Quantum bond vibrations in [14]annulene, C₁₄H₁₄

In a Su–Schrieffer–Heeger model without Coulomb terms, 14 π electrons in all, each of spin ½, move on 14 carbon atoms, bonded along 1–2–3–4–5–6–7–8–9–10–11–12–13–14–1. The one-electron matrix h has −t on each of the 14 bonds, and each t is the coordinate of its own untruncated oscillator, with the potential (t − 1)²/κ and the quantum ω. In units of an unstrained bond's hopping, κ = 1 and ω = 0.1. Enclose the ground energy E, counted from the free oscillators' zero-point energy.

Bounds are rounded outwards (lower ones down, upper ones up), and both terms of a bond's energy are rounded so as to lower it. The tables' gaps come from the printed numbers.

At t = 1, det(x + h) = (x − 2)(x + 2)(x³ + x² − 2x − 1)²(x³ − x² − 2x + 1)². The occupied Hückel levels are −2.000, −1.802, −1.802, −1.247, −1.247, −0.445, −0.445, which give −17.976. A Lewis structure that doubles 1–14, 2–3, 4–5, 6–7, 8–9, 10–11, 12–13, at t = 2, gives E ≤ −7·3 = −21.

At any geometry the electrons' energy is at least −tr|X|, with X = h − μ, and tr|X| ≤ tr(A + XA⁻¹X)/2 for every matrix A > 0. That is quadratic in the t's, so H lies above a set of softened harmonic oscillators. For μ = 0 and a diagonal A, each atom adds −A/2. A bond gains −ct², with c the mean of 1/A on its two atoms, and its ground energy is −c/(1 − κc) + (ω/2)(√(1 − κc) − 1).
A = 2.4, as in McClelland's bound, gives E ≥ −14·1.2 − 14(0.7143 + 0.0119) = −26.9668.

From above, relaxing the bonds to t = 1 + κp, with p the bond order, moves the levels to −3.28, −2.96, −2.96, −2.05, −2.05, −0.73, −0.73, at an elastic cost of 5.770. From the unrounded levels, that determinant gives E ≤ −23.746, and mixing in states with one phonon and one electron–hole pair gives E ≤ −23.808 (0.2 s). The unrounded levels' HOMO–LUMO gap goes from 0.890 to 1.462. The tables give upper minus lower bound relative to the upper bound's gain over Hückel, here 5.832. The choice A = |X|, with μ at the Fermi level, makes the inequality exact at one geometry. At the relaxed one its diagonal is 2.11, 2.11, 2.11, 2.11, 2.11, 2.11, 2.11, 2.11, 2.11, 2.11, 2.11, 2.11, 2.11, 2.11. The first row is worked above, and each later bound is a separate certificate with a full matrix A.
A | E ≥ | gap
a number | −26.9668 | 54%
|X| with every t ≈ 1.64 | −24.068 | 4.5%
|X| at the relaxed geometry | −24.068 | 4.5%
optimized (10 ms) | −24.051 | 4.2%

At the relaxed geometry the comparison potential touches the true one and is convex, so for classical nuclei that geometry is the global minimum (to 10⁻⁶ in energy). The optimized A leaves frequencies of 0.34, 0.37, 0.37, 0.46, 0.46, 0.55, 0.55, 0.65, 0.65, 0.72, 0.72, 0.77, 0.77, 0.78 times ω. Against the determinant it loses 0.305, 4.1% of that in the potential's minimum and 95.9% in zero-point energy, while the phonon admixture gains 0.062. Uncertified:
bonds | Hückel p | relaxed t | mean t in the lower bound
1–2, 1–14, 2–3, 3–4, 4–5, 5–6, 6–7, 7–8 and 6 more | 0.64 | 1.64 | 1.63

one change | range of relaxed t | E ≥, relaxed A | E ≥, optimized A | E ≤ | gap
ω = 0.03 | as above | −23.843 | −23.841 | −23.765 | 1.3%
ω = 0.3 | as above | −24.710 | −24.604 | −23.916 | 12%
ω = 0.5 | as above | −25.352 | −25.113 | −24.005 | 18%
ω = 1 | as above | −26.958 | −26.271 | −24.183 | 34%
κ = 0.1 | 1.06 | −18.591 | −18.591 | −18.562 | 4.9%
κ = 0.2 | 1.13 | −19.203 | −19.202 | −19.148 | 4.6%
κ = 0.3 | 1.19 | −19.813 | −19.812 | −19.732 | 4.6%
κ = 1.2 | 1.60 to 1.93 | unstable | −25.264 | −24.974 | 4.1%
κ = 1.5 | 1.58 to 2.28 | unstable | −27.109 | −26.795 | 3.6%